Planar squeezing of a spin 10: bounds from sums of squares

How closely can a spin have both S_x = 10 and S_y = 0? The mean of (S_x − 10)² + 0.5 S_y² is that of H + 100. On the 21 states of S = 10, with [S_x, S_y] = iS_z,
H = S_x² + 0.5 S_y² − 20 S_x.
Bound the lowest eigenvalue E.

Bounds are rounded outwards (lower ones down, upper ones up). Gaps and percentages come from the printed numbers, unless stated otherwise.

A coherent state along the unit vector n has ⟨S_x²⟩ = 95 n_x² + 5, so ⟨H⟩ = 95 n_x² + 47.5 n_y² − 200 n_x + 7.5. At n = (1, 0, 0), E ≤ −97.500. At the unrounded minimum the curvatures of ⟨H⟩/S are 1.000 and 10.50, so harmonic fluctuations would lower its −97.5000 by (√10.50 − √1.000)²/4, to −98.7548 (uncertified). With m the projection on the unrounded best n, the states m = 9 and 8 lie 5.75 and 13.0 above m = 10, and |⟨10|H|8⟩| ≈ 3.45. Mixing m ≥ 8 gives E ≤ −98.3569, m ≥ 6 gives E ≤ −98.4709 and m ≥ 2 gives E ≤ −98.4792.

Berezin–Lieb. H is an integral over coherent-state projectors, which resolve the identity, of a function found by S_x → 11 n_x and S_x² → 11·11.5 n_x² − 5.5. So E is at least that function's minimum on the sphere. The function is 126.5 n_x² + 63.25 n_y² − 220 n_x − 8.25. Completing squares, E ≥ −8.25 − 110²/126.5 ≥ −103.903.

Real squares. No multiple of the Casimir S_x² + S_y² + S_z² = 110 is needed. Completing each square, E ≥ 0 − 10² ≥ −100.000. Equality would need the sharp values S_x = 10 and S_y = 0, against ΔS_y ΔS_z ≥ |⟨S_x⟩|/2 = 5.

Complex squares are positive too, and bring in the commutators:
A = 1.041 S_x − 9.926, A†A = 1.083681 S_x² − 20.665932 S_x + 98.525476,
B = 0.041 S_z − 0.148 iS_y, B†B = 0.021904 S_y² + 0.001681 S_z² − 0.006068 S_x.
With 0.041 times the Casimir,
H + 4.51 = 1.041 S_x² + 0.541 S_y² + 0.041 S_z² − 20 S_x = A†A/1.041 + B†B/0.041 + r S_y² − 9.926²/1.041,
where r = 0.541 − 0.148²/0.041 ≈ 0.0068 > 0. So E ≥ −4.51 − 9.926²/1.041 ≥ −99.156.

Diagonalization gives E ≤ −98.479221, which is about 0.979 below the best coherent state's −97.5000. Gaps are shares of that 0.979. The ground state's unrounded moments give ⟨A†A/1.041⟩ ≈ 0.45, ⟨B†B/0.041⟩ ≈ 0.21 and ⟨r S_y²⟩ ≈ 0.015. The harmonic estimate is too low by 28%. The best sums of squares of polynomials of degree d in the spin give these bounds, beside the (uncertified) moments of their dual solutions. Each row has its own certificate, which isn't printed, so d = 1 can beat the rounded squares above.
d | operators | E ≥ | gap | ⟨S_x²⟩ | ⟨S_y²⟩ | ⟨S_z²⟩ | ⟨S_x⟩ | time
1 | 4 | −99.145867 | 68% | 91.13 | 1.30 | 17.57 | 9.55 | 30 ms
2 | 9 | −98.479534 | 0.032% | 97.02 | 2.29 | 10.69 | 9.83 | 70 ms
3 | 16 | −98.479222 | 0.00010% | 97.02 | 2.29 | 10.68 | 9.83 | 0.2 s
exact | – | −98.479222 | – | 97.02 | 2.29 | 10.68 | 9.83 | –

For other spins, with the linear terms multiplied by S/10, the energy, that scale and each method's gap are below. The row S = 10 uses the figures above, and the others unrounded ones.
S | E ≤ | scale | Berezin–Lieb | real squares | d = 1 | d = 2
5/2 | −5.737 | 0.113 | 2091% | 455% | 229% | ≤0.01%
5 | −24.106 | 0.357 | 972% | 250% | 117% | ≤0.01%
10 | −98.479 | 0.979 | 554% | 155% | 68% | 0.032%
20 | −397.453 | 2.45 | 367% | 104% | 43% | 0.054%
40 | −1595.787 | 5.79 | 271% | 73% | 28% | 0.068%